Delsarte–Yudin and Cohn–Woo three-point bounds for 40 particles on the sphere S⁴ with the long-range repulsion −r

N = 40 classical particles lie on the unit sphere in ℝ⁵, and r is the chord between two. The energy E sums −r over all 780 pairs, and E₀ is its minimum.

Bounds are rounded outwards (lower ones down, upper ones up). The percentages that pairs and triples leave or close come from the printed bounds.

With t = x·y = 1 − r²/2, a pair has f(t) = −(2 − 2t)^(1/2). The zonal polynomials of S⁴ are P₁ = t, P₂ = (5t² − 1)/4, P₃ = (7t³ − 3t)/4, P₄ = (21t⁴ − 14t² + 1)/8, P₅ = (33t⁵ − 30t³ + 5t)/8, P₆ = (429t⁶ − 495t⁴ + 135t² − 5)/64, … By the addition theorem, each structure factor S_k = 1 + (1/20) Σ_pairs P_k(t) is a sum of squares. For h = Σ c_k P_k,
E = 800 c₀ − 20 h(1) + Σ_pairs (f − h) + 20 Σ_(k≥1) c_k S_k,
so E₀ ≥ 800 c₀ − 20 h(1) if h ≤ f and c₁, c₂, … ≥ 0.

Where should h touch f? The uniform moments are ⟨t^j⟩ = 0, 1/5, 0, 3/35, 0, 1/21, … If S₁ to S_m vanished, a particle's 39 partners would have Σ t^j = 40⟨t^j⟩ − 1 = −1, 7, −1, 17/7, −1, 19/21, … up to j = m. Rule m, the Gauss or Radau quadrature for these sums, puts w partners at each root t of a polynomial. As f's derivatives are nonnegative, its Hermite interpolant there is an h ≤ f. Each has c_k ≥ 0, and proves E₀ ≥ 20 Σ w f. The last column is the rule's own 1 + Σ w P_(m+1)(t), which no real configuration can make negative. All entries are calculated from the unrounded t and w.
m | polynomial | t (w) | f(t) | lower bound | S_(m+1)
1 | 39t + 1 | −1/39 (39) | −1.432 | −1117.2 | −8.7
2 | (t + 1)(19t − 3) | −1 (6.18), 3/19 (32.82) | −2.000, −1.298 | −1099.09 | −8.8
3 | 17t² + 2t − 3 | −0.483 (17.97), 0.365 (21.03) | −1.722, −1.127 | −1092.88 | −2.8
4 | (t + 1)(21t² − 2t − 3) | −1 (1.6), −1/3 (20.25), 3/7 (17.15) | −2.000, −1.633, −1.069 | −1092.045 | −1.8
5 | 14t³ + 7t² − 4t − 1 | −0.753 (5.36), −0.206 (18.66), 0.460 (14.98) | −1.873, −1.553, −1.040 | −1091.8489 | 1.5
At m = 6, the rule has a root outside (−1, 1). Rule 5 has S₇ = 3.6, S₈ = 0.29, S₉ = −0.79, S₁₀ = 1.5, S₁₁ = 1.2. Imposing S_k ≥ 0 up to k = 20 gives −1091.8365.

For an explicit h of degree 5, round the nodes to −0.75, −0.75, −0.2, −0.2, 0.45, 0.45 (doubled where h is tangent). Calculated unrounded and shown to 7 decimals, f's divided differences are
order 0: −1.8708287, −1.8708287, −1.5491933, −1.5491933, −1.0488088, −1.0488088
order 1: 0.5345225, 0.5847916, 0.6454972, 0.7698223, 0.9534626
order 2: 0.0913983, 0.1103739, 0.1912693, 0.2825235
order 3: 0.0345012, 0.0674128, 0.1403911
order 4: 0.0274264, 0.0608152
order 5: 0.027824
h = −1.8708287 + 0.5345225(t + 0.75) + 0.0913983(t + 0.75)² + 0.0345012(t + 0.75)²(t + 0.2) + 0.0274264(t + 0.75)²(t + 0.2)² + 0.027824(t + 0.75)²(t + 0.2)²(t − 0.45)
= −1.4143085 + 0.7062513t + 0.1759041t² + 0.0962801t³ + 0.0677712t⁴ + 0.027824t⁵
= −1.3733187 + 0.754139 P₁ + 0.1768679 P₂ + 0.0694713 P₃ + 0.0258176 P₄ + 0.0067452 P₅.
Here f − h = (t + 0.75)²(t + 0.2)²(t − 0.45)² f⁽⁶⁾(ξ)/720 ≥ 0, h(1) = −0.3402777 and E₀ ≥ −1091.850.

Could real particles follow rule 5? Call its shells A, B, C. The polynomials ℓ_a = Σ ℓ_ak P_k that are 1 on shell a and 0 on the others are 0.1585 − 0.3818 P₁ + 1.2054 P₂, 0.4015 − 0.8062 P₁ − 2.1957 P₂, 0.44 + 1.188 P₁ + 0.9904 P₂. Sums of their products would be uniform averages, so a pair in shell c, at t, would carry 40 Σ ℓ_ak ℓ_bk P_k(t)/n_k − ℓ_a(1)δ_bc − ℓ_b(1)δ_ac triangles with the other sides a and b, where n_k = 1, 5, 14 counts harmonics. The table uses the unrounded t and ℓ, and takes each triangle on one of its sides.
ab on c | Gram determinant | count
AA on A | −1.558 | 0.07
AB on A | −0.412 | −0.184
AC on A | 0.175 | 4.472
BB on A | 0.283 | 8.862
BC on A | 0.321 | 9.984
CC on A | −0.309 | 0.524
BB on B | 0.855 | 7.867
BC on B | 0.743 | 7.252
CC on B | 0.448 | 4.862
CC on C | 0.56 | 7.735
The count is negative for AB on A. The count is positive, although a negative determinant forbids the triangle, for AA on A and CC on A.

For three distinct particles x, y, z let u = x·y, v = x·z, p = y·z − uv and q = (1 − u²)(1 − v²). The zonal polynomials of the azimuths about x become Q₀ = 1, Q₁ = p, Q₂ = (4p² − q)/3, Q₃ = 2p³ − pq, Q₄ = (16p⁴ − 12p²q + q²)/5, Q₅ = (16p⁵ − 16p³q + 3pq²)/3, … Averaged over triples, M_k[i, j] = 38⟨u^i v^j Q_k⟩ + ⟨u^(i+j) (1 − u²)^k⟩ is positive semidefinite, by the same addition theorem, and the Gram determinant requires q ≥ p². A semidefinite program adds this up to total degree D, and interval arithmetic verifies its bound.
D | moments | nearest shells t (w) with w > 0.06, uncertified | lower bound | seconds
10 | 66 | −0.79 (4.2), −0.37 (8.2), −0.12 (12.1), 0.46 (14.4), 0.52 (0.1) | −1091.8362 | 0.5
12 | 101 | …, −0.4 (6.5), −0.15 (13.4), 0.16 (0.6), 0.46 (12.4), 0.51 (2) | −1091.8320 | 0.98
14 | 146 | …, −0.32 (5.7), −0.14 (12.2), 0.37 (3.1), 0.48 (11.8), 0.62 (0.1) | −1091.8252 | 3.6
16 | 203 | …, −0.35 (5.3), −0.18 (9.9), −0.02 (3.5), 0.43 (10.4), 0.52 (4.3) | −1091.8178 | 23

The best of 1000 numerical descents has, numerically, 3 kinds of site (16 + 16 + 8), with t from −1 to 0.575. Its verified energy gives −1091.8178 ≤ E₀ ≤ −1091.7860. Random positions average −1069.71, so the correlation energy (the amount that the upper bound saves) is 22.08. Pairs alone leave 0.23% of the correlation energy. Triples close 0.6% of that at D = 10, 8.9% at D = 12, 22.4% at D = 14 and 37.0% at D = 16, leaving 0.14%.

At D = 14 the gain over pairs (uncertified) falls to 91% without M₀, 14% without M₁, 28% without M₂, 53% without M₃ and 92% without M₅. It stays above 95% without any one of q ≥ p² and M₄. These tests don't cover the other constraints. At D = 16, S₁ to S₉ are 0, 0, 0, 0.0011, 0.00017, 1.9, 2.7, 0.49, 0.14 in the relaxed optimum (where 0 means under 10⁻⁴) and 0, 0.00026, 0, 0.022, 0.00036, 2.2, 1.9, 1.0, 0.17 in the trial. On the trial, the certificate's slack comes from penalized triangles (26%), M₃ (25%), M₄ (16%), M₀ (12%), M₅ (7%), M₂ (7%) and smaller terms (7%). No pair's slack can exceed the gap, so interval bounds on it show that a ground state has every r ≥ 0.2.